A two-electron CdSe quantum dot in a magnetic field

Two electrons move in a continuous plane with ħω₀ = 10 meV of parabolic confinement and a perpendicular field of 20 T. CdSe is modelled by one band with m* = 0.13, dielectric constant 9.5 and |g*| = 0.7, taking 1 hartree = 27211.4 meV and μ_B = 0.057884 meV/T as exact. Is the ground state a singlet or a triplet?

Bounds on ε, on energies and on the fields at which levels change order are rounded outwards (lower ones down, upper ones up). Percentages come from the printed bounds.

In meV, ½ħω_c = 0.057884 × 20/0.13 = 8.90523, ħω = √(10² + 8.90523²) = 13.3904, and the effective hartree is 27211.4 × 0.13/9.5² = 39.1965. So the relative motion is p² + r²/4 + λ/r with λ = √(39.1965/13.3904) = 1.71091. If λ/r raises its lowest level of angular momentum m by ε, the energy is 13.3904(2 + m + ε) − 8.90523m, less 0.7 × 0.057884 × 20 = 0.81038 for the triplets of odd m. Only m ≥ 0 can win.

In the free state, Bazley gives ε ≥ min(λ/⟨r⟩, 2), and first order ε ≤ λ⟨r⟩/(2m + 1). The tangent 1/r ≥ 3/2a − r²/2a³ leaves an oscillator.
m | ⟨r⟩ | Bazley | a | tangent | first order
0 | √(π/2) | 1.365 | 1.8 | 1.4258 + 1(√0.4133 − 1), so 1.068 | 2.145
1 | (3/2)√(π/2) | 0.910 | 2.2 | 1.1665 + 2(√0.6786 − 1), so 0.814 | 1.073
2 | (15/8)√(π/2) | 0.728 | 2.6 | 0.9871 + 3(√0.8053 − 1), so 0.679 | 0.805

Now let f be that state times n powers of r. Rayleigh–Ritz gives upper bounds, and the inner projection λ/r ≥ λ|g⟩⟨g|r|g⟩⁻¹⟨g|, on the functions g = (free Hamiltonian − energy)f, gives lower ones.
m | at λ = 0 | simple bounds | n = 8
0 | 26.781 | [45.058, 55.504] | [47.25195, 47.25196]
1 | 30.456 | [42.640, 44.824] | [43.69455, 43.69456]
2 | 35.751 | [45.499, 46.531] | [46.11096, 46.11097]
The tangent at a = 2.9 puts m = 3 above 47.376 even with the Zeeman term, and rises by about 3.5 for each further m. So the ground state is the m = 1 triplet, with the m = 2 singlet 2.41640 to 2.41642 meV higher. The simple bounds already decide among the listed m.

The first five m have these energies at other fields, where a higher m may lie lower.
B (T) | ħω | λ | m = 0 | m = 1 | m = 2 | m = 3 | m = 4
0 | √(100 + 0²) = 10.00 | 1.980 | [37.075, 37.076] | [41.311, 41.312] | [48.901, 48.902] | [57.547, 57.548] | [66.660, 66.661]
5 | √(100 + 2.226²) = 10.24 | 1.956 | [37.824, 37.825] | [39.766, 39.767] | [45.541, 45.542] | [51.984, 51.985] | [59.306, 59.307]
10 | √(100 + 4.453²) = 10.95 | 1.892 | [39.958, 39.959] | [39.859, 39.860] | [44.211, 44.212] | [48.875, 48.876] | [54.842, 54.843]
30 | √(100 + 13.358²) = 16.686 | 1.533 | [56.812, 56.813] | [50.378, 50.379] | [51.638, 51.639] | [51.950, 51.951] | [55.325, 55.326]
40 | √(100 + 17.81²) = 20.43 | 1.385 | [67.371, 67.372] | [58.431, 58.432] | [58.967, 58.968] | [57.949, 57.950] | [60.883, 60.884]
60 | √(100 + 26.72²) = 28.53 | 1.172 | [89.495, 89.496] | [76.219, 76.220] | [75.971, 75.972] | [72.937, 72.938] | [75.625, 75.626]

These selected pairs of levels provably change order:
m | n | between (T) | width/upper end | time
0 and 1 | 2 | 9.44 and 10.04 | 6.0% | 0.25 s
0 and 1 | 3 | 9.7436 and 9.7476 | 0.041% | 0.26 s
0 and 1 | 4 | 9.74453 and 9.74466 | 0.0013% | 0.24 s
0 and 1 | 6 | 9.74455 and 9.74456 | 0.00010% | 0.23 s
1 and 3 | 8 | 37.36519 and 37.36520 | 2.7×10⁻⁵% | 0.26 s
1 and 2 | 8 | 51.77730 and 51.77731 | 1.9×10⁻⁵% | 0.33 s